A two-dimensional donor in a half disc: hypervirial bounds

In effective atomic units, H = −½∇² − 1/r acts in the 2D continuum region r < 1, 0 < φ < π, with ψ = 0 at r = 1 and ψ = 0 on the flat part of the boundary. Use moments of the density to locate E, the lowest level with the angular factor sin φ, and its force on the wall at r = R = 1, meaning −∂E/∂R at fixed potential. Levels are counted within that sector.

Bounds, including intermediate ones, are rounded outwards (lower ones down, upper ones up), and the e at which the search starts is rounded down. Gaps come from the printed numbers.

With r = x and e = 2E, u = √r × (radial function) obeys −u″ + Qu = eu, where Q = (3/4)/x² − 2/x. Let ∫u² dx = 1 and w = u′(1)². For g(0) = 0, the commutator with g∂ + ∂g gives ⟨Dg⟩ = g(1)w, where Dg = ½g‴ + 2(e − Q)g′ − Q′g. So
  g = x: w = 2e + 2⟨1/x⟩
  g = x²: w = 4e⟨x⟩ − (3/2)⟨1/x⟩ + 6
  g = x³: w = 6e⟨x²⟩ + 10⟨x⟩
  g = x⁴: w = 8e⟨x³⟩ + (15/2)⟨x⟩ + 14⟨x²⟩
  g = x⁵: w = 10e⟨x⁴⟩ + 24⟨x²⟩ + 18⟨x³⟩
  g = x⁶: w = 12e⟨x⁵⟩ + (105/2)⟨x³⟩ + 22⟨x⁴⟩
  g = x⁷: w = 14e⟨x⁶⟩ + 96⟨x⁴⟩ + 26⟨x⁵⟩
If Dg > 0 inside and g(1) ≤ 0, the two sides have opposite signs, so no level has that e. Dg is linear in e, so checking two energies excludes all between. The windows below are placed knowing the levels, from local-energy bounds.

Removing the wall at r = 1 lowers every level, to the Coulomb level n = 1 + 1/2 = 3/2, so E ≥ −1²/(2·1.5²) ≥ −0.2223. The search therefore starts at e = −1.

g = x − 3x² + 2x³ has g(1) = 0 and
  x·Dg = e(2x − 12x² + 12x³) + 13/2 − 18x + 20x².
At e = −1 that is 13/2 − 20x + 32x² − 12x³, which stays above 2.8 on 0 < x < 1, coming closest near x = 0.41.
At e = 4 that is 13/2 − 10x − 28x² + 48x³, which stays above 0.47 on 0 < x < 1, coming closest near x = 0.52.
This excludes −1 ≤ e ≤ 4.

g = x − 4x³ + 3x⁴ has g(1) = 0 and
  x·Dg = e(2x − 24x³ + 24x⁴) + 2 − (35/2)x² + 42x³.
At e = 4 that is 2 + 8x − (35/2)x² − 54x³ + 96x⁴, which stays above 0.85 on 0 < x < 1, coming closest near x = 0.52.
At e = 5 that is 2 + 10x − (35/2)x² − 78x³ + 120x⁴, which stays above 0.2 on 0 < x < 1, coming closest near x = 0.55.
This excludes 4 ≤ e ≤ 5.

g = x + x² − 11x³ + 11x⁴ − 2x⁶ has g(1) = 0 and
  x·Dg = e(2x + 4x² − 66x³ + 88x⁴ − 24x⁶) + 1/2 + 6x − (55/2)x² + 154x³ − 105x⁴ − 44x⁵.
At e = 5 that is 1/2 + 16x − (15/2)x² − 176x³ + 335x⁴ − 44x⁵ − 120x⁶, which stays above 0.49 on 0 < x < 1, coming closest near x = 0.
At e = 7 that is 1/2 + 20x + ½x² − 308x³ + 511x⁴ − 44x⁵ − 168x⁶, which stays above 0.062 on 0 < x < 1, coming closest near x = 0.50.
This excludes 5 ≤ e ≤ 7.

g = x − 127x³ + 582x⁴ − 988x⁵ + 730x⁶ − 198x⁷ has g(1) = 0 and
  x·Dg = e(2x − 762x³ + 4656x⁴ − 9880x⁵ + 8760x⁶ − 2772x⁷) + 2 + 3095x² − 15564x³ + 20541x⁴ − 2948x⁵ − 5148x⁶.
At e = 19 that is 2 + 38x + 3095x² − 30042x³ + 109005x⁴ − 190668x⁵ + 161292x⁶ − 52668x⁷, which stays above 1.3 on 0 < x < 1, coming closest near x = 0.62.
At e = 26 that is 2 + 52x + 3095x² − 35376x³ + 141597x⁴ − 259828x⁵ + 222612x⁶ − 72072x⁷, which stays above 0.84 on 0 < x < 1, coming closest near x = 0.74.
This excludes 19 ≤ e ≤ 26.

Local-energy bounds show that the lowest level is the only one between e = 7 and 19, with the next Δ ≈ 33.4 higher. For each degree of g, linear programs extend chains of excluded windows inwards from those two values until the steps become small, each aimed part of the way to the known level and checked exactly. On what is left, any g with g(1) = 1 puts w between the extremes of Dg.
degree | new windows | e ≥ | e ≤ | gap/Δ | w ≥ | w ≤ | seconds
4 | 0 | 7 | 19 | 0.36 | 17 | 44 | 0.06
6 | 1 | 7 | 19 | 0.36 | 19 | 43 | 0.09
8 | 12 | 10.30 | 10.93 | 0.019 | 24.8 | 26.2 | 0.3
10 | 15 | 10.437 | 10.501 | 0.0019 | 25.17 | 25.30 | 0.5
12 | 13 | 10.475 | 10.488 | 3.9e-4 | 25.243 | 25.265 | 0.5
14 | 10 | 10.4814 | 10.4864 | 1.5e-4 | 25.2547 | 25.2634 | 0.5
16 | 8 | 10.4838 | 10.4859 | 6.3e-5 | 25.2589 | 25.2626 | 0.6
The best of these give 5.2419 ≤ E ≤ 5.2430, and the force w/(2R³) = w/2 lies between 12.6294 and 12.6313.

The eigenfunction has e ≈ 10.49, ⟨1/x⟩ ≈ 2.145, ⟨x⟩ ≈ 0.5360 and ⟨x²⟩ ≈ 0.3163 (uncertified), so the first relation reads w ≈ 20.98 + 4.29 ≈ 25.3.